Is the ground state in a magnetic field rotationally symmetric?

(a) A particle in the plane has H = −∇² − BL + B²r²/4 + v, with L its angular momentum, B = 6 and v = 4r² − r. Let E(m) be its lowest energy with L = m. Without a field the ground state has m = 0. Prove or refute that it still has.
(b) As in (a), with v = 4r² − 16r.

Bounds are rounded outwards (lower ones down, upper ones up). Differences and percentages come from the rounded numbers as printed.

(a) For ψ = rᵐe^(imθ)f(r) with m ≥ 0, f is a radial function in 2m + 2 dimensions with V = v + B²r²/4 − mB, and E(−m) = E(m) + 2mB.

For m = 0, V = 13r² − r. The state ψ = e^(−a²r²/2) has ⟨rⁿ⁺²⟩/⟨rⁿ⟩ = (n + 2)/(2a²) and ⟨r⟩ = √π/(2a), and kinetic energy a². So ⟨H⟩ = a² + 13/a² − √π/(2a), which has a minimum near a = 1.87, and a = 2 gives E(0) ≤ 4 + 13/4 − √π/4 = 29/4 − √π/4 < 6.81.

For m = 1, V = 13r² − r − 6. For real W(r), integrating ‖f′ + Wf‖² by parts gives H = A†A + U, with A = d/dr + W and U = V + div W − W², where div W = W′ + 3W/r (it is enough to treat f that vanish near r = 0). As A†A ≥ 0, E(1) ≥ inf U, and a number lies under U if the difference can be written with no negative term. With W = ar, U = (13 − a²)r² − r + 4a − 6, and inf U is largest near a = 3.51. For W = 7r/2,
  div W = 14 and W² = 49r²/4
  U = 3r²/4 − r + 8
  U − 23/3 = 3r²/4 − r + 1/3 = (3/4)(r − 2/3)² ≥ 0
so E(1) ≥ 23/3 > 7.66.

With the same W, each further unit of m adds 2W/r − B = 1 to U. So the bound holds for every m ≥ 1, and the claim is true here.

Uncertified, the levels for m = 0 to 2 are 6.740, 7.718 and 8.754. The proved E(1) − E(0) ≥ 7.66 − 6.81 = 0.85 is 87% of the numerical difference.

(b) For m = 5, V = 13r² − 16r − 30. The state f = e^(−a²r²/2) has ⟨rⁿ⁺²⟩/⟨rⁿ⟩ = (n + 12)/(2a²) and ⟨r⟩ = 693√π/(512a), and kinetic energy 6a². So ⟨H⟩ = 6a² + 78/a² − 693√π/(32a) − 30, which has a minimum near a = 1.66, and a = 5/3 gives E(5) ≤ 50/3 + 702/25 − 2079√π/160 − 30 < −8.28.

For m = 0, V = 13r² − 16r. For real W(r), integrating ‖ψ′ + Wψ‖² by parts gives H = A†A + U, with A = d/dr + W and U = V + div W − W², where div W = W′ + W/r (it is enough to treat ψ that vanish near r = 0). As A†A ≥ 0, E(0) ≥ inf U, and a number lies under U if the difference can be written with no negative term. With W = ar, U = (13 − a²)r² − 16r + 2a, and inf U is largest near a = 1.65. For W = 2r,
  div W = 4 and W² = 4r²
  U = 9r² − 16r + 4
  U + 28/9 = 9r² − 16r + 64/9 = 9(r − 8/9)² ≥ 0
so E(0) ≥ −28/9 > −3.12.

So the claim is false. Uncertified, the levels for m = 0 to 5 are −1.671, −4.184, −5.756, −6.865, −7.684 and −8.302. The proved E(0) − E(5) ≥ −3.12 + 8.28 = 5.16 is 78% of the numerical difference.